Young-diagram inequalities for the SU(3) double comb

For each n ∈ ℤ, the sites aₙ, bₙ and cₙ have three states (colours), P swaps two sites, and

H = Σₙ [2 P(bₙ, bₙ₊₁) + P(aₙ, bₙ) + P(bₙ, cₙ)].

Bound the ground-state energy per cell, e, in exact rationals.

Bounds are rounded outwards (lower ones down, upper ones up), but values after ≈ are rounded to the nearest. The gap and percentages come from the printed bounds, and the one after “at most” is rounded up.

Averaged over n, let x = ⟨P(bₙ, bₙ₊₁)⟩ and y = ⟨P(aₙ, bₙ) + P(bₙ, cₙ)⟩/2, so that e = 2x + 2y. A block here is two groups of sites, with one coupling inside each and one between them. The sum P(A) of all swaps in a group equals Σ(column − row) over the boxes of its Young diagram, which has at most three rows and is written by row lengths. The swaps across are P(A; B) = P(A ∪ B) − P(A) − P(B), and α⊗β → γ gives the diagrams of A, B and A ∪ B. A block's lowest level, averaged over its images under the lattice's symmetries, is a linear inequality on the means, and a linear program combines these.

Single bonds give x ≥ −1 and y ≥ −1, so e ≥ −2 − 2 = −4. Such blocks of three gain nothing in x and y alone.

Blocks of four sites:
- P(a₁, c₁, b₂; b₁) is least for [21]⊗[1] → [211], at −2 − 0 = −2, so x + 2y ≥ −2 (the last optimum had −3).
- P(b₁, a₂, b₃; b₂) is least for [21]⊗[1] → [211], at −2 − 0 = −2, so 2x + y ≥ −2 (was −3).
Then e = (2/3)(x + 2y) + (2/3)(2x + y) ≥ −4/3 − 4/3 = −8/3 ≈ −2.6667. An optimal point is x = −2/3, y = −2/3.

Blocks of five sites:
- P(b₁, a₂, c₂, b₃; b₂) is least for [22]⊗[1] → [221], at −2 − 0 = −2, tied with [31]⊗[1] → [311], so x + y ≥ −1 (was −4/3).
Then e = 2(x + y) ≥ −2. An optimal point is x = −1, y = 0. Such blocks of six gain nothing in x and y alone.

All two-group blocks of up to six among seven consecutive sites (ordered a₁, b₁, c₁, a₂, …), with 10 unknowns, stay at −2.

From above, take products of antisymmetrized blocks. A swap is −1 inside one, and between blocks its mean is the chance of equal colours. Periods of 1, 2, 3 and 4 cells were searched.
- Single sites, repeated every two cells: give colour 1 to a₁, c₁, a₂, c₂, colour 2 to b₁ and colour 3 to b₂. Then x = 0 and y = 0, so e ≤ 0.
- Pairs, repeated every four cells: antisymmetrize b₁b₂ in colours {1, 2} and b₃b₄ in colours {2, 3}; give colour 1 to a₃, c₃, a₄, c₄ and colour 3 to a₁, c₁, a₂, c₂. Then x = (−2×1 + 2×1/4)/4 = −3/8 and y = 0, so e ≤ −3/4 = −0.75.
- Up to three sites, repeated every cell: antisymmetrize a₁b₁c₁ in a singlet. Then x = 1/3 and y = −1, so e ≤ −4/3 ≈ −1.3333.

Numerically, weighted clusters of 9 sites certify e ≥ −2.00001 (0.8 s for the best cluster tried), and a matrix-product state of bond dimension 32 certifies e ≤ −1.949 (3 s). The gap between the rational bounds −2 and −4/3 is 0.667, about 20% of the best upper bound's depth below the infinite-temperature energy of 4/3. By the numerical bounds, the rational lower bound's own error is at most 8% of that gap.

The matrix-product state has x = −0.245 and y = −0.730 (uncertified).

With coupling J on the y bonds, e = 2x + 2Jy. The inequalities above give:

J | optimal x, y | e ≥
0 to 1 | −1, 0 | −2
1 to 8 | 0, −1 | −2J